Seven strictly correlated electrons in a super-Gaussian dot

In the continuous plane, seven electrons have a density ρ ∝ exp(−r³). Pairs at distance d repel with w = 1/d. V is the least mean repulsion of any plan, a joint distribution of the 7 positions with density ρ.

Bounds on V are rounded outwards (lower ones down, upper ones up), and percentages come from the printed numbers unless stated otherwise.

A first bound uses only ∫r²ρ ≈ 7·0.659 ≈ 4.61. As Σ_{i<j} d² = 7Σ|r_i|² − |Σr_i|², the mean d² of the 21 pairs is at most (1/3)·4.61 ≈ 1.54, and since w is falling and convex in d², V is at least 21 times w at that d²: V ≥ 16.9.

Upper bounds. The mean number N(r) within r is 1, 2, … at r = 0.363, 0.522, 0.657, 0.788, 0.930, 1.11. Cut ρ into 1400 thin annuli of equal weight, deal them into 200 equally likely configurations, optimize each one's angles and rotate it at random. Placing electrons at N(r) = t, 1 + t, 2 + t, … for 0 < t < 1 gives V ≤ 20.7812, the zigzag t, 2 − t, 2 + t, 4 − t, 4 + t, … gives 20.6761, and annealing the deal gives 20.6432 (3 s).

Lower bounds. Suppose w ≥ g = u(r) + u(r′) + Σ_{l≤L} K_l(r, r′) cos lθ at all radii and mutual angles θ, where each kernel K_l is positive semidefinite. Summed over all pairs and self-pairs, its term is a sum of squared multipole moments, which average at least those of ρ (zero for l > 0). So V ≥ 6∫ρu + ½∬ρρK₀ − ½Σ∫ρK_l(r, r). A semidefinite program finds g in 18 radial splines, and interval arithmetic checks it everywhere, lowering it slightly where needed. Gaps to the best plan are relative to its repulsion:
L | unknowns | V ≥ | gap | time | g at r = r′ = 0.72
0 | 171 | 15.6869 | 24% | 5 s | 0.694
1 | 342 | 19.3808 | 6.1% | 7 s | 0.972 + 0.379 cos θ
2 | 513 | 20.3875 | 1.2% | 11 s | 1.123 + 0.581 cos θ + 0.153 cos 2θ
3 | 684 | 20.6070 | 0.18% | 12 s | 1.207 + 0.704 cos θ + 0.243 cos 2θ + 0.059 cos 3θ
4 | 855 | 20.6213 | 0.11% | 10 s | 1.235 + 0.747 cos θ + 0.275 cos 2θ + 0.083 cos 3θ + 0.014 cos 4θ
6 | 1197 | 20.6222 | 0.10% | 15 s | 1.234 + 0.746 cos θ + 0.275 cos 2θ + 0.081 cos 3θ + 0.013 cos 4θ
Terms of g under 0.0005 in size are left out.

So 20.6222 ≤ V ≤ 20.6432. What follows is uncertified. In the best plan, multipole fluctuations account for 3% of the unrounded gap (l = 0), 20% (l = 1), 9% (l = 2), 10% (l = 4) and 2% (l = 5). The rest is any other l, w − g on the plan's pairs, and discretization.

The bound's derivative approximates the Kantorovich potential v = δV/δρ; a trap −v would balance the repulsion. The last three columns are averages over the best plan, for an electron at r and for the count within r:
r | N(r) | ρ | v − v(1.4) | r² × outward force | distance to nearest neighbour | count's variance
0.16 | 0.20 | 2.5 | 4.68 | 0.04 | 0.67 | 0.16
0.28 | 0.60 | 2.4 | 4.44 | 0.20 | 0.69 | 0.24
0.41 | 1.27 | 2.3 | 4.04 | 0.62 | 0.65 | 0.20
0.51 | 1.91 | 2.2 | 3.63 | 1.15 | 0.68 | 0.45
0.6 | 2.57 | 2.0 | 3.22 | 1.69 | 0.68 | 0.37
0.68 | 3.18 | 1.8 | 2.84 | 2.27 | 0.68 | 0.14
0.76 | 3.79 | 1.6 | 2.45 | 2.80 | 0.73 | 0.36
0.85 | 4.46 | 1.3 | 2.03 | 3.30 | 0.75 | 0.45
0.95 | 5.13 | 1.0 | 1.58 | 3.84 | 0.76 | 0.65
1.1 | 5.94 | 0.65 | 0.973 | 4.57 | 0.81 | 0.06
1.2 | 6.33 | 0.44 | 0.615 | 4.95 | 0.85 | 0.22
1.4 | 6.78 | 0.16 | 0 | 5.45 | 1.0 | 0.17

How closely the rounded series for g follow w at r = r′ = 0.72 (rounded and not yet lowered, they can slightly exceed it):
θ | w | L = 1 | L = 2 | L = 4 | L = 6
15° | 5.320 | 1.338 | 1.817 | 2.260 | 2.257
30° | 2.683 | 1.300 | 1.703 | 2.012 | 2.011
45° | 1.815 | 1.240 | 1.534 | 1.691 | 1.691
60° | 1.389 | 1.162 | 1.337 | 1.381 | 1.382
75° | 1.141 | 1.070 | 1.141 | 1.138 | 1.138
90° | 0.982 | 0.972 | 0.970 | 0.974 | 0.972
105° | 0.875 | 0.874 | 0.840 | 0.869 | 0.867
120° | 0.802 | 0.783 | 0.756 | 0.800 | 0.798
150° | 0.719 | 0.644 | 0.696 | 0.719 | 0.719
180° | 0.694 | 0.593 | 0.695 | 0.694 | 0.695

Each program's dual is a relaxed pair distribution. In any plan 7 + 2⟨Σ_{i<j} cos lθ⟩ is a mean square, but these distributions need to keep it nonnegative only for l ≤ L:
l | L = 1 | L = 2 | L = 4 | L = 6 | plan
1 | 0.3 | 0.2 | 0.1 | 0.1 | 0.05
2 | −29 | 1.5 | 1.9 | 1.9 | 2.2
3 | 26 | −20 | 0.6 | 0.7 | 0.3
4 | 31 | 30 | 1.0 | 1.1 | 2.9
5 | −15 | 5 | 14 | 16 | 18
6 | −2.8 | 18 | 8 | 10 | 8

Some of the plan's configurations, as radii and angles from the outermost, with their repulsion before rounding:
1.5 at 0°, 0.85 at 179°, 0.77 at 248°, 0.76 at 110°, 0.58 at 317°, 0.58 at 42°, 0.12 at 181°: repulsion 20.6
1.4 at 0°, 0.92 at 162°, 0.87 at 235°, 0.72 at 94°, 0.62 at 301°, 0.46 at 25°, 0.20 at 188°: repulsion 20.7
1.2 at 0°, 1.0 at 179°, 0.83 at 250°, 0.82 at 109°, 0.50 at 313°, 0.49 at 46°, 0.26 at 180°: repulsion 20.7
1.2 at 0°, 1.0 at 144°, 0.95 at 224°, 0.66 at 80°, 0.64 at 287°, 0.38 at 6°, 0.30 at 179°: repulsion 20.6
1.2 at 0°, 1.1 at 160°, 0.98 at 242°, 0.70 at 97°, 0.54 at 300°, 0.40 at 31°, 0.34 at 191°: repulsion 20.6